A moment hierarchy for spins 5/2 on a ring of 6 diamonds

All 18 sites have spin s = 5/2. H = Σ J Sᵢ·Sⱼ over 30 bonds:
J = 1 on the path 1–2–…–18, 1–3, 1–17, 1–18, 2–4, 4–6, 5–7, 7–9, 8–10, 10–12, 11–13, 13–15, 14–16, 16–18
It has 1.0×10¹⁴ states and 768 site symmetries. Enclose its ground-state energy E₀.

Bounds are rounded outwards (lower ones down, upper ones up). Gaps and percentages come from the printed bounds.

Luttinger–Tisza. As a matrix, J + diag(μ) ⪰ 0 for μ = 4 on {1,4,7,10,13,16} and 1 on {2,3,5,6,8,9,11,12,14,15,17,18}. Then H + ½Σ μSᵢ² is a sum of squares, and E₀ ≥ −½Σ μ s(s+1) = −½(6×4×8.75 + 12×1×8.75) ≥ −157.50. With s² instead, unentangled states have ⟨H⟩ ≥ −112.50.

Or split H into solvable pieces and their symmetry images, and add up the minima. S(A) sums the spins on the sites A:
  0.5 S₁·S(2,3,17,18) ≥ −0.5×(5/2)×(10 + 1) = −13.75 [6 images]
  0.25 S(1,2,3)² ≥ 0.25×(1/2)×(3/2) = 0.1875 [12 images]
Pairs in several pieces get their full J: 2×0.5 = 1 on 1–2, 2–3 (and pairs equivalent by symmetry). Subtract the squares' s(s+1) terms, 9×8.75 = 78.75. So E₀ ≥ −6×13.75 + 12×0.1875 − 78.75 = −159. Luttinger–Tisza's optimum would make 0.5 S₁·S(2,3,17,18) ≈ −17.5, below its minimum.

Matrix-product states of spin 15 keeping 10, 30, 100 and 300 multiplets (21 s) certify E₀ ≤ −125.54, −125.73, −125.74 and −125.74. From below, minimize ⟨H⟩ over moments that obey ⟨O†O⟩ ≥ 0 for O in a growing span of operators, and two commutator conditions that any ground state meets. Quadratics are Sᵢ·Sⱼ, Sᵢ×Sⱼ and the symmetric traceless tensors SᵢᵃSⱼᵇ (also with i = j). Gaps are relative to the best trial energy, −125.74:
  the identity and the 18 spins, which is Luttinger–Tisza with the best μ (10 moments, <0.1 s): E₀ ≥ −157.50, gap 25%
  + quadratics on the 30 bonds (78 moments, 0.2 s): E₀ ≥ −128.03, gap 1.8%
  + quadratics on 60 pairs within distance 2 (149 moments, 0.2 s): E₀ ≥ −127.00, gap 1.0%
  + quadratics on all 153 pairs (303 moments, 0.6 s): E₀ ≥ −126.81, gap 0.85%
  + ⟨[H, Sᵢ·Sⱼ×Sₖ]⟩ = 0 (303 moments, 0.4 s): E₀ ≥ −126.78, gap 0.83%
  + ⟨[O†, [H, O]]⟩ ≥ 0 (303 moments, 2 s): E₀ ≥ −126.72, gap 0.78%
  + Sᵢ(Sⱼ·Sₖ) and Sᵢ·Sⱼ×Sₖ on connected sites (657 moments, 2 s): E₀ ≥ −126.35, gap 0.49%
So −7.020 ≤ E₀/18 ≤ −6.985. Entanglement gains at least −112.5 + 125.74 = 13.24, and the enclosure's width, 0.61, is 4.6% of that.

The quadratics gain 30.69 in reaching −126.81. That bound falls to −130.02 (10% of the gain lost) without Sᵢ·Sⱼ, falls to −149.29 (73% of the gain lost) without Sᵢ×Sⱼ and barely changes without the tensors.

Uncertified mean ⟨Sᵢ·Sⱼ⟩ in the last relaxation (trial state in brackets), for 141 of the 153 pairs:
  distance 1: −6.25 (−6.80) on 24 pairs like 1–2, 3.95 (6.25) on 6 pairs like 2–3
  distance 2: 5.78 (5.81) on 6 pairs like 1–4, 4.99 (6.03) on 24 pairs like 2–5
  distance 3: −5.11 (−5.64) on 24 pairs like 1–5
  distance 4: 5.20 (5.26) on 6 pairs like 1–7, 4.72 (5.74) on 24 pairs like 2–8
  distance 5: −4.88 (−5.42) on 24 pairs like 1–8
  distance 6: 5.08 (5.14) on 3 pairs like 1–10
The pieces' gap of 26% arises as the trial state's unrounded correlations give 0.5 S₁·S(2,3,17,18) ≈ −13.60 against −13.75 and 0.25 S(1,2,3)² ≈ 2.9 against 0.1875.

With ⟨H⟩ at most the trial energy, quadratics and commutators certify that in any ground state ⟨Sᵢ·Sⱼ⟩, averaged over the 6 pairs like 2–3, is in [1.09, 6.25], out of [−8.75, 6.25]. Likewise 88.7 ≤ S(S+1) ≤ 241, so the total spin is between 9 and 15.